Casimir bounds for a Heisenberg magnet on a graph of seven sites and eight bonds

Site i has spin sᵢ and spin vector Sᵢ (ħ = 1). Enclose the lowest eigenvalue E₀ of
  (a) H = S₁·S₂ + S₂·S₃ + 2S₂·S₄ + S₃·S₅ + 2S₄·S₅ + 2S₄·S₆ + S₅·S₇ + S₆·S₇, with all spins 1/2
  (b) H = 2S₁·S₂ + 2S₂·S₃ + 3S₂·S₄ + 2S₃·S₅ + 2S₄·S₅ + 3S₄·S₆ + 3S₅·S₇ + 3S₆·S₇, with all spins 1/2
  (c) H = S₁·S₂ + S₂·S₃ + S₂·S₄ + S₃·S₅ + S₄·S₅ + 3S₄·S₆ + 3S₅·S₇ + S₆·S₇, with all spins 3/2

Bounds are rounded outwards (lower ones down, upper ones up). Percentages come from the rounded numbers as printed.

(a) Giving each term its own lowest eigenvalue, E₀ ≥ −33/4. Larger blocks can do better, and the addition of angular momenta solves some of them.

If the spins of two groups of sites add up to p ≥ q, the scalar product of their spin vectors is at least −q(p + 1). Allowing stars (a site with some of its neighbours), write H as the sum of the left sides in
  S₂·(S₁ + S₃ + S₄) ≥ −(1/2)·(5/2) = −5/4
  S₄·(S₂ + S₅ + S₆) ≥ −5/4
  S₅·(S₃ + S₄ + S₇) ≥ −5/4
  S₆·(S₄ + S₇) ≥ −(1/2)·2 = −1
The shared terms add up: 1 + 1 = 2 for S₂·S₄, S₄·S₅, S₄·S₆. So E₀ ≥ −19/4 = −4.75. Allowing bipartite blocks (two groups with every bond between them) gains nothing.

For an upper bound, take −3a − 2b + 4c + 3d, where a = (1,2)(4,5)(6,7), b = (1,2)(4,6)(5,7), c = (2,4)(3,5)(6,7), d = (2,3)(4,6)(5,7) are products of singlets (↑↓ − ↓↑)/√2, with the free spin up. Between two of them, Sᵢ·Sⱼ is −3/4 or 3/4 times the overlap if their bonds link i to j in an odd or even number of steps, and otherwise 0. So
  ⟨a|H|a⟩ = (3/4)(−1 − 2 − 1) = −3
  ⟨a|b⟩ = 1/2, ⟨a|H|b⟩ = (3/8)(−1 − 2 − 2 − 1 − 1) = −21/8
  ⟨a|c⟩ = −1/4, ⟨a|H|c⟩ = (−3/16)(−1 − 1 − 2 − 1 − 2 − 1) = 3/2
  ⟨a|d⟩ = −1/4, ⟨a|H|d⟩ = (−3/16)(−1 − 1 − 2 − 2 − 1 − 1) = 3/2
  ⟨b|H|b⟩ = (3/4)(−1 − 2 − 1) = −3
  ⟨b|c⟩ = −1/8, ⟨b|H|c⟩ = (−3/32)(−1 − 1 − 2 − 1 − 2 − 2 − 1 − 1) = 33/32
  ⟨b|d⟩ = −1/2, ⟨b|H|d⟩ = (−3/8)(−1 − 1 − 2 − 1) = 15/8
  ⟨c|H|c⟩ = (3/4)(−2 − 1 − 1) = −3
  ⟨c|d⟩ = 1/4, ⟨c|H|d⟩ = (3/16)(−1 − 2 − 1 − 2 − 2 − 1 − 1) = −15/8
  ⟨d|H|d⟩ = (3/4)(−1 − 2 − 1) = −3
and ⟨H⟩ = [9·(−3) + 12·(−21/8) − 24·(3/2) − 18·(3/2) + 4·(−3) − 16·(33/32) − 12·(15/8) + 16·(−3) + 24·(−15/8) + 9·(−3)]/[9 + 12·(1/2) − 24·(−1/4) − 18·(−1/4) + 4 − 16·(−1/8) − 12·(−1/2) + 16 + 24·(1/4) + 9] = −585/137 ≤ −4.2700.

Hence −4.75 ≤ E₀ ≤ −4.2700, a gap of 11% of the trial energy's depth below the spectrum's mean (at 0). Numerically (uncertified) E₀ ≈ −4.5308, so the upper bound has 54% of the slack.

(b) Term by term, E₀ ≥ −15.

Allowing stars, write H as the sum of the left sides in
  2S₂·(S₁ + S₃ + S₄) ≥ −2·(1/2)·(5/2) = −5/2
  S₄·(S₂ + S₆) ≥ −1
  2S₅·(S₃ + S₄ + S₇) ≥ −5/2
  2S₆·(S₄ + S₇) ≥ −2·(1/2)·2 = −2
  S₇·(S₅ + S₆) ≥ −1
Here 2 + 1 = 3 for S₂·S₄, S₅·S₇, S₆·S₇; 1 + 2 = 3 for S₄·S₆. So E₀ ≥ −9. Allowing bipartite blocks gains nothing.

For an upper bound, take −3a − 3b + 5c + 4d, where a = (1,2)(4,6)(5,7), b = (1,2)(4,5)(6,7), c = (2,4)(3,5)(6,7), d = (2,3)(4,6)(5,7). So
  ⟨a|H|a⟩ = (3/4)(−2 − 3 − 3) = −6
  ⟨a|b⟩ = 1/2, ⟨a|H|b⟩ = (3/8)(−2 − 2 − 3 − 3 − 3) = −39/8
  ⟨a|c⟩ = −1/8, ⟨a|H|c⟩ = (−3/32)(−2 − 2 − 3 − 2 − 2 − 3 − 3 − 3) = 15/8
  ⟨a|d⟩ = −1/2, ⟨a|H|d⟩ = (−3/8)(−2 − 2 − 3 − 3) = 15/4
  ⟨b|H|b⟩ = (3/4)(−2 − 2 − 3) = −21/4
  ⟨b|c⟩ = −1/4, ⟨b|H|c⟩ = (−3/16)(−2 − 2 − 3 − 2 − 2 − 3) = 21/8
  ⟨b|d⟩ = −1/4, ⟨b|H|d⟩ = (−3/16)(−2 − 2 − 2 − 3 − 3 − 3) = 45/16
  ⟨c|H|c⟩ = (3/4)(−3 − 2 − 3) = −6
  ⟨c|d⟩ = 1/4, ⟨c|H|d⟩ = (3/16)(−2 − 3 − 2 − 2 − 3 − 3 − 3) = −27/8
  ⟨d|H|d⟩ = (3/4)(−2 − 3 − 3) = −6
and ⟨H⟩ = [9·(−6) + 18·(−39/8) − 30·(15/8) − 24·(15/4) + 9·(−21/4) − 30·(21/8) − 24·(45/16) + 25·(−6) + 40·(−27/8) + 16·(−6)]/[9 + 18·(1/2) − 30·(−1/8) − 24·(−1/2) + 9 − 30·(−1/4) − 24·(−1/4) + 25 + 40·(1/4) + 16] = −1150/143 ≤ −8.0419.

Hence −9 ≤ E₀ ≤ −8.0419, a gap of 12% of the trial energy's depth below the spectrum's mean (at 0). Numerically E₀ ≈ −8.4312, so the lower bound has 59% of the slack.

(c) Term by term, E₀ ≥ −45.

Allowing stars, write H as the sum of the left sides in
  2S₄·S₆ ≥ −2·(3/2)·(5/2) = −15/2
  2S₅·S₇ ≥ −15/2
  S₂·(S₁ + S₃ + S₄) ≥ −(3/2)·(11/2) = −33/4
  S₅·(S₃ + S₄ + S₇) ≥ −33/4
  S₆·(S₄ + S₇) ≥ −(3/2)·4 = −6
Here 2 + 1 = 3 for S₄·S₆, S₅·S₇. So E₀ ≥ −75/2 = −37.5. Allowing bipartite blocks gains nothing.

For an upper bound, take the state with
  S₂ + S₅ + S₆ (spin 9/2) and S₁ + S₃ + S₄ + S₇ (spin 6) coupled to spin 3/2 up, with scalar product −63/2 and ⟨S₁ᶻ⟩ = ⟨S₃ᶻ⟩ = ⟨S₄ᶻ⟩ = ⟨S₇ᶻ⟩ = 21/20, ⟨S₂ᶻ⟩ = ⟨S₅ᶻ⟩ = ⟨S₆ᶻ⟩ = −9/10
In a group of sites at its largest spin p, Sᵢ acts as sᵢ/p times the group's spin, and an inner bond gives sᵢsⱼ. The moments follow from a rule: if spins p and q are coupled to total spin S with Sᶻ = S, the first has the mean z component [S(S+1) + p(p+1) − q(q+1)]/(2S + 2). This gives ⟨H⟩ = −21/8 − 21/8 − 21/8 − 21/8 − 21/8 + 3·(−21/8) + 3·(−21/8) − 21/8 = −63/2 = −31.5.

Hence −37.5 ≤ E₀ ≤ −31.5, a gap of 19% of the trial energy's depth below the spectrum's mean (at 0). Numerically E₀ ≈ −34.1055, so the lower bound has 57% of the slack.